Three charges: a lower bound from the local energy, built term by term

Particles 1, 2 and 3 move with masses 1, 1 and 0.25 and charges −1, −3 and 4, and their centre of mass is at rest. The distances of 1 and 2 from 3 are a and b, and from each other u. Throughout, ∇² stands for Σ∇ᵢ²/mᵢ and ∇f·∇g for Σ∇ᵢf·∇ᵢg/mᵢ, summed over the moving particles. E is the ground-state energy. In units with ħ = 1, in which the Coulomb energy of unit charges at unit distance is 1,
  H = −∇²/2 + V, with V = −4/a − 12/b + 3/u.
A large variational calculation gives E ≈ −14.6620 (computed), and the continuum starts at −14.4. The task is to prove a lower bound without a basis set.

The configurations are |a − b| ≤ u ≤ a + b. The cosines of the triangle's angles at 1, 2 and 3 are c₁ = (a² + u² − b²)/(2au), c₂ = (b² + u² − a²)/(2bu) and c = (a² + b² − u²)/(2ab). The lowest state is unique and has no nodes, so it is a function of a, b and u. With Δ = ∇²,
  |∇a|² = 5, |∇b|² = 5, |∇u|² = 2, ∇a·∇b = 4c, ∇a·∇u = c₁, ∇b·∇u = c₂, Δa = 10/a, Δb = 10/b, Δu = 4/u.

The local energy of φ = exp(−S) is
  W = Hφ/φ = V + ΔS/2 − |∇S|²/2.
For any state ψ of this form, integration by parts gives ⟨ψ|H − W|ψ⟩ = ∫|∇ψ − ψ∇φ/φ|²/2 ≥ 0, so E ≥ inf W (Barta's inequality). Here S must be finite inside the region. It may have cusps, but no kink across a surface, which would add a delta function to W. W is concave in the coefficients of S, so optimizing them is a convex problem with one constraint for each configuration, and only a few constraints are active. Adding a multiple of f to S changes W at the rate Δf/2 − ∇S·∇f. It can raise the best bound by at most its coefficient times the sum of these rates, weighted by the active constraints' Lagrange multipliers. Limits are for ε → 0⁺. Where W diverges, the constraint is that its leading coefficient is not negative, and the rates are those of that coefficient. The rates use the printed coefficients. Multipliers and optimized values are only computed. The multipliers add up to 1, apart from those where W diverges, and negligible ones are left out. “Proved” means that W ≥ the bound, with its denominators cleared, was verified rigorously for all configurations by Bernstein subdivision. Proved bounds are rounded down, and the gaps and their percentages come from the bounds and E as printed.

Start with S = αa + βb + γu, for which
  W = (5α − 4)/a + (5β − 12)/b + (2γ + 3)/u − 5α²/2 − 5β²/2 − γ² − 4αβc − αγc₁ − βγc₂.
With γ = 0, β = 2.4 and α = 0.8, E ≥ −23.7 is proved, which leaves a gap of 9.0 to the computed E.
At the optimum, the active constraints are:
  (1) a = 1, b = 1/ε + 1, u = 1/ε (particle 2 far away, in line on the same side of 3): W → −5α²/2 − 4αβ + αγ − 5β²/2 − βγ − γ² + 5α − 4, multiplier 0.5
  (2) a = 1/ε + 1, b = 1, u = 1/ε (particle 1 far away, in line on the same side of 3): W → −5α²/2 − 4αβ − αγ − 5β²/2 + βγ − γ² + 5β − 12, multiplier 0.5
  (3) a = 1 + ε, b = ε, u = 1 (particle 2 at 3, in line on the same side of 3): εW → 5β − 12, multiplier 2.5
  (4) a = ε, b = 1 + ε, u = 1 (particle 1 at 3, in line on the same side of 3): εW → 5α − 4, multiplier 2.2
Constraint (1) lies on a = ℓ, b = 1/ε + ℓ, u = 1/ε for some ℓ, where
  W → (5α − 4)/ℓ − 5(α + 0.8β − 0.2γ)²/2 − 9(β + γ)²/10.

Each new term comes from a scan of simple ones, with constants sized from the variational wave function. Every candidate in turn is added, with all the coefficients roughly optimized, and one is picked by how much of the gap it closes, with a penalty for a long Δf. The other candidates shown are sampled afterwards, favouring those that gain, but leaving out any that beat it or nearly tie. Pairs of the candidates shown are tried too, though some may be skipped. A pair is kept only if it looks clearly better than those tried that include the term picked and have no tiny coefficient. The search also tries dropping a term that it added earlier, or changing any constant in it. These tries are reported only when they are adopted.

Round 1. About 160 candidates are tried for a term δf, including these:
  f = u(a − b)/(10 + a + b).
  f = (a − b)²/(1 + u), Δf = 20(a − b)/(a(1 + u)) − 20(a − b)/(b(1 + u)) + 4(5 − 4c)/(1 + u) − 4(a − b)²/(u(1 + u)²) + 4(a − b)(c₂ − c₁)/(1 + u)² + 4(a − b)²/(1 + u)³.
  f = b²/(a + u), Δf = 30/(a + u) − 10b²/(a(a + u)²) − 4b²/(u(a + u)²) − 4b(4c + c₂)/(a + u)² + 2b²(7 + 2c₁)/(a + u)³.
One more from the sample is left out, because its weighted sum of rates is unreliable.
With all the coefficients optimized again:
  f | rates at (1), (2), (3), (4) | weighted sum | best δ | bound
  u(a − b)/(10 + a + b) | −16, 22, −0.50, 0.50 | 2.9 | no gain (meaning under about 1% of what is left to gain)
  (a − b)²/(1 + u) | −12, −8.4, −5, −5 | −34 | no gain
  b²/(a + u) | −20, 0, 0, −5 | −21 | −0.23 | −21.2
Keep b²/(a + u), so that S = αa + βb + γu + δb²/(a + u).
With δ = −0.2, γ = 0.9, β = 2.4 and α = 0.67, E ≥ −21.4 is proved, which leaves a gap of 6.7.
At the optimum, the active constraints are:
  (1) a = 1/ε² + 1/ε, b = 1/ε, u = 1/ε² (both far away, in line on the same side of 3): W → −5α²/2 − 4αβ − αγ − 5β²/2 + βγ − γ², multiplier 0.77
  (2) a = 1/ε, b = 2/ε, u = 1/ε (both far away, in line on the same side of 3): W → −5α²/2 − 4αβ + αγ − 4αδ − 5β²/2 − βγ − 5βδ − γ² − γδ − 5δ²/2, multiplier 0.23
  (3) a = 1 + ε, b = ε, u = 1 (particle 2 at 3, in line on the same side of 3): εW → 5β − 12, multiplier 2.1
  (4) a = 0.235ε, b = ε, u = 1.235ε (both at 3, in line on opposite sides of 3): the coefficient of 1/ε in W, multiplier 0.62

Round 2. About 160 candidates are tried for a term ηf, including these:
  f = ln(2 + a + b + u), Δf = 10/(a(2 + a + b + u)) + 10/(b(2 + a + b + u)) + 4/(u(2 + a + b + u)) − 2(6 + 4c + c₁ + c₂)/(2 + a + b + u)².
  f = ln(2 − a + b + u), Δf = −10/(a(2 − a + b + u)) + 10/(b(2 − a + b + u)) + 4/(u(2 − a + b + u)) − 2(6 − 4c − c₁ + c₂)/(2 − a + b + u)².
  f = a²/(1 + b + u), Δf = 30/(1 + b + u) − 10a²/(b(1 + b + u)²) − 4a²/(u(1 + b + u)²) − 4a(4c + c₁)/(1 + b + u)² + 2a²(7 + 2c₂)/(1 + b + u)³.
  f = ln(3 + (a − b)²), Δf = 20(a − b)/(a(3 + (a − b)²)) − 20(a − b)/(b(3 + (a − b)²)) + 4(5 − 4c)/(3 + (a − b)²) + 8(4c − 5)(a − b)²/(3 + (a − b)²)².
  f = ab/(a + b), Δf = 2(5a⁴ + 4a³b + 4ab³ − 4abu² + 5b⁴)/(ab(a + b)³).
  f = ln(1 + a), Δf = 10/(a(1 + a)) − 5/(1 + a)².
With all the coefficients optimized again:
  f | rates at (1), (2), (3), (4) | weighted sum | best η | bound
  ln(2 + a + b + u) | 0, 0, 1.3, 14 | 11 | 1.0 | −16.7
  ln(2 − a + b + u) | 0, 0, 2.5, −7.3 | 0.72 | 1.3 | −21.0
  a²/(1 + b + u) | −14, −5.5, −1.3, 0 | −15 | −0.31 | −19.3
  ln(3 + (a − b)²) | 0, 0, −2.5, 0 | −5.3 | no gain
  ab/(a + b) | −14, −6.6, 5, 10 | 4.4 | 0.11 | −20.9
  ln(1 + a) | 0, 0, 0, 21 | 13 | 0.65 | −16.4
Keep ln(1 + a), so that S = αa + βb + γu + δb²/(a + u) + η ln(1 + a).
With η = 0.66, δ = −0.43, γ = 0.7, β = 2.48 and α = 0.13, E ≥ −16.51 is proved, which leaves a gap of 1.8.
At the optimum, the active constraints are:
  (1) a = 1.33, b = 0.23, u = 1.1 (in line on the same side of 3): multiplier 0.52
  (2) a = 1/ε², b = 1/ε, u = 1/ε² + 1/ε (both far away, in line on opposite sides of 3): W → −5α²/2 + 4αβ − αγ − 5β²/2 − βγ − γ², multiplier 0.28
  (3) a = 0.7, b = 1/ε + 0.7, u = 1/ε (particle 2 far away, in line on the same side of 3): multiplier 0.2
  (4) a = 0.54ε, b = ε, u = 1.54ε (both at 3, in line on opposite sides of 3): the coefficient of 1/ε in W, multiplier 0.29

Round 3. About 160 candidates are tried for a term ζf, including these:
  f = ln(3 + a²), Δf = 30/(3 + a²) − 20a²/(3 + a²)².
  f = bu/(b + u), Δf = −2(a²bu − 2b⁴ − b³u − bu³ − 5u⁴)/(bu(b + u)³).
  f = au/(5 + a + u)², Δf = 4a/(u(5 + a + u)²) + 10u/(a(5 + a + u)²) + 2c₁/(5 + a + u)² − 4a(4 + c₁)/(5 + a + u)³ − 4u(10 + c₁)/(5 + a + u)³ + 6au(7 + 2c₁)/(5 + a + u)⁴.
  f = abu/(2 + a + b + u)².
  f = u²/(a + b), Δf = 12/(a + b) − 10u²/(a(a + b)²) − 10u²/(b(a + b)²) − 4u(c₁ + c₂)/(a + b)² + 4u²(5 + 4c)/(a + b)³.
  f = ln(3 + a), Δf = 10/(a(3 + a)) − 5/(3 + a)².
With all the coefficients optimized again:
  f | rates at (1), (2), (3), (4) | weighted sum | best ζ | bound
  ln(3 + a²) | −4.5, 0, −0.15, 0 | −2.4 | −0.22 | −16.07
  bu/(b + u) | 3.2, −13, −4.0, 1.4 | −2.4 | −0.37 | −15.72
  au/(5 + a + u)² | −0.090, 0, 0, 0 | −0.047 | −8.7 | −16.17
  abu/(2 + a + b + u)² | 0.41, −3.1, −0.74, 0 | −0.80 | −0.76 | −15.99
  u²/(a + b) | 10, −4.0, 10, −12 | 2.6 | 0.12 | −16.14
  ln(3 + a) | −2.1, 0, −0.98, 3.1 | −0.39 | −1.5 | −15.99
Keep bu/(b + u), so that S = αa + βb + γu + δb²/(a + u) + η ln(1 + a) + ζbu/(b + u).
With ζ = −0.37, η = 0.77, δ = −0.57, γ = 0.55, β = 2.77 and α = 0.04, E ≥ −15.75 is proved, which leaves a gap of 1.1.
At the optimum, the active constraints are:
  (1) a = 1.31, b = 0.58, u = 1.13 (59° apart as seen from 3): multiplier 0.51
  (2) a = 1/ε, b = 0.06/ε, u = 1.06/ε (both far away, in line on opposite sides of 3): multiplier 0.2
  (3) a = 1.53, b = 0.25, u = 1.28 (in line on the same side of 3): multiplier 0.18
  (4) a = 0.8, b = 1/ε + 0.8, u = 1/ε (particle 2 far away, in line on the same side of 3): multiplier 0.11
  (5) a = 1 + ε, b = ε, u = 1 (particle 2 at 3, in line on the same side of 3): εW → 5β + 5ζ − 12, multiplier 0.67
  (6) a = 0.54ε, b = ε, u = 1.54ε (both at 3, in line on opposite sides of 3): the coefficient of 1/ε in W, multiplier 0.22

Round 4. About 160 candidates are tried for a term κf, including these:
  f = b²/(2 + a + u), Δf = 30/(2 + a + u) − 10b²/(a(2 + a + u)²) − 4b²/(u(2 + a + u)²) − 4b(4c + c₂)/(2 + a + u)² + 2b²(7 + 2c₁)/(2 + a + u)³.
  f = (a − b)²/(1 + u)², Δf = 20(a − b)/(a(1 + u)²) − 20(a − b)/(b(1 + u)²) + 4(5 − 4c)/(1 + u)² − 8(a − b)²/(u(1 + u)³) + 8(a − b)(c₂ − c₁)/(1 + u)³ + 12(a − b)²/(1 + u)⁴.
  f = (a − b)²/(3 + u)², Δf = 20(a − b)/(a(3 + u)²) − 20(a − b)/(b(3 + u)²) + 4(5 − 4c)/(3 + u)² − 8(a − b)²/(u(3 + u)³) + 8(a − b)(c₂ − c₁)/(3 + u)³ + 12(a − b)²/(3 + u)⁴.
  f = 1/(1 + a + b), Δf = −10/(a(1 + a + b)²) − 10/(b(1 + a + b)²) + 4(5 + 4c)/(1 + a + b)³.
With all the coefficients optimized again:
  f | rates at (1), (2), (3), (4), (5), (6) | weighted sum | best κ | bound
  b²/(2 + a + u) | 0.088, −0.73, 1.7, −19, 0, 0 | −1.9 | −0.19 | −15.53
  (a − b)²/(1 + u)² | 1.2, 0, −8.6, 0, −2.5, 0 | −2.6 | no gain
  (a − b)²/(3 + u)² | 0.34, 0, −2.3, 0, −0.63, 0 | −0.66 | no gain
  1/(1 + a + b) | 1.5, 0, 1.0, 0, −1.3, −14 | −3.0 | −0.069 | −15.61
Keep b²/(2 + a + u), so that S = αa + βb + γu + δb²/(a + u) + η ln(1 + a) + ζbu/(b + u) + κb²/(2 + a + u).
With κ = −0.2, ζ = −0.3, η = 0.6, δ = −0.39, γ = 0.63, β = 2.706 and α = 0.1, E ≥ −15.58 is proved, which leaves a gap of 0.92.
At the optimum, the active constraints are:
  (1) a = 0.6, b = 0.74, u = 0.84 (77° apart as seen from 3): multiplier 0.6
  (2) a = 1.83, b = 0.2, u = 1.63 (in line on the same side of 3): multiplier 0.28
  (3) a = 1.41, b = 0.64, u = 1.29 (66° apart as seen from 3): multiplier 0.08
  (4) a = 1/ε, b = 0.01/ε, u = 1.01/ε (both far away, in line on opposite sides of 3): multiplier 0.04
  (5) a = 0.4ε, b = ε, u = 1.4ε (both at 3, in line on opposite sides of 3): εW → 25α/2 + 5β + 10γ/7 + 8425δ/1134 + 1745ζ/1344 + 25η/2 − 139/7, multiplier 0.04

Round 5. About 160 candidates are tried for a term νf, including these:
  f = ln(10 + b² + u²), Δf = 2(210 + 2a² + 9b² + 15u²)/(10 + b² + u²)².
  f = bu/(a + b + u), Δf = 4b/(u(a + b + u)) + 10u/(b(a + b + u)) + 2c₂/(a + b + u) − 10bu/(a(a + b + u)²) − 2b(4 + c₁ + c₂)/(a + b + u)² − 2u(10 + 4c + c₂)/(a + b + u)² + 4bu(6 + 4c + c₁ + c₂)/(a + b + u)³.
  f = abu/(20 + a + b + u)².
  f = ab/(a + b).
  f = u(a − b)/(10 + a + b).
With all the coefficients optimized again:
  f | rates at (1), (2), (3), (4), (5) | weighted sum | best ν | bound
  ln(10 + b² + u²) | −0.23, 1.4, −0.0034, 0, 0 | 0.25 | 1.7 | −15.30
  bu/(a + b + u) | −2.2, 4.3, −1.8, −6.1, −0.37 | −0.52 | −1.0 | −15.31
  abu/(20 + a + b + u)² | −0.0000071, 0.066, −0.016, −3.0, 0 | −0.10 | no gain
  ab/(a + b) | −1.6, 8.3, −3.4, −12, 3.5 | 0.75 | 0.51 | −15.27
  u(a − b)/(10 + a + b) | 0.59, −2.5, 0.31, 21, 0 | 0.52 | no gain
Keep ab/(a + b), so that S = αa + βb + γu + δb²/(a + u) + η ln(1 + a) + ζbu/(b + u) + κb²/(2 + a + u) + νab/(a + b).
With ν = 0.5, κ = −0.6, ζ = −0.7, η = 0.43, δ = −0.11, γ = 0.57, β = 2.61 and α = 0.106, E ≥ −15.3 is proved, which leaves a gap of 0.64.
At the optimum, the active constraints are:
  (1) a = 1.35, b = 0.59, u = 1.28 (70° apart as seen from 3): multiplier 0.72
  (2) a = 2.51, b = 0.11, u = 2.4 (in line on the same side of 3): multiplier 0.1
  (3) a = 0.38, b = 1, u = 0.76 (42° apart as seen from 3): multiplier 0.09
  (4) a = 1/ε², b = 1/ε, u = 1/ε² + 1/ε (both far away, in line on opposite sides of 3): multiplier 0.06
  (5) a = 0.14, b = 0.15, u = 0.29 (in line on opposite sides of 3): multiplier 0.03

Round 6. About 160 candidates are tried for a term τf, including these:
  f = bu/(10 + b + u)², Δf = 4b/(u(10 + b + u)²) + 10u/(b(10 + b + u)²) + 2c₂/(10 + b + u)² − 4b(4 + c₂)/(10 + b + u)³ − 4u(10 + c₂)/(10 + b + u)³ + 6bu(7 + 2c₂)/(10 + b + u)⁴.
  f = u(a − b)/(10 + a + b).
  f = au/(5 + a + u)².
  f = ln(10 + b² + u²).
  f = au/(a + b + u), Δf = 4a/(u(a + b + u)) + 10u/(a(a + b + u)) + 2c₁/(a + b + u) − 2a(4 + c₁ + c₂)/(a + b + u)² − 10au/(b(a + b + u)²) − 2u(10 + 4c + c₁)/(a + b + u)² + 4au(6 + 4c + c₁ + c₂)/(a + b + u)³.
With all the coefficients optimized again:
  f | rates at (1), (2), (3), (4), (5) | weighted sum | best τ | bound
  bu/(10 + b + u)² | −0.038, 0.48, −0.035, 0, 0.071 | 0.020 | no gain
  u(a − b)/(10 + a + b) | 0.32, −8.4, 0.59, 21, 0.48 | 0.72 | no gain
  au/(5 + a + u)² | −0.046, −0.11, 0.019, 0, 0.40 | −0.030 | −11 | −15.11
  ln(10 + b² + u²) | 0.14, 1.4, −0.80, 0, 1.6 | 0.22 | 1.6 | −15.09
  au/(a + b + u) | 0.086, −9.7, 0.40, 4.3, 13 | −0.22 | −0.22 | −15.24
Keep ln(10 + b² + u²), so that S = αa + βb + γu + δb²/(a + u) + η ln(1 + a) + ζbu/(b + u) + κb²/(2 + a + u) + νab/(a + b) + τ ln(10 + b² + u²).
With τ = 1.6, ν = 0.4, κ = −1.1, ζ = −0.53, η = 0.55, δ = −0.06, γ = 0.1, β = 2.538 and α = 0.041, E ≥ −15.11 is proved, which leaves a gap of 0.45.

In all, S = 0.041a + 2.538b + 0.1u − 0.06b²/(a + u) + 0.55 ln(1 + a) − 0.53bu/(b + u) − 1.1b²/(2 + a + u) + 0.4ab/(a + b) + 1.6 ln(10 + b² + u²)
gives E ≥ −15.11. The gap is 5.0% of the first one, and 170% of the binding energy. Optimized, all the terms give −15.09, and leaving out one that was added earlier would give:
  without b²/(a + u): −15.13
  without ln(1 + a): −16.41
  without bu/(b + u): −15.52
  without b²/(2 + a + u): −15.68
  without ab/(a + b): −15.30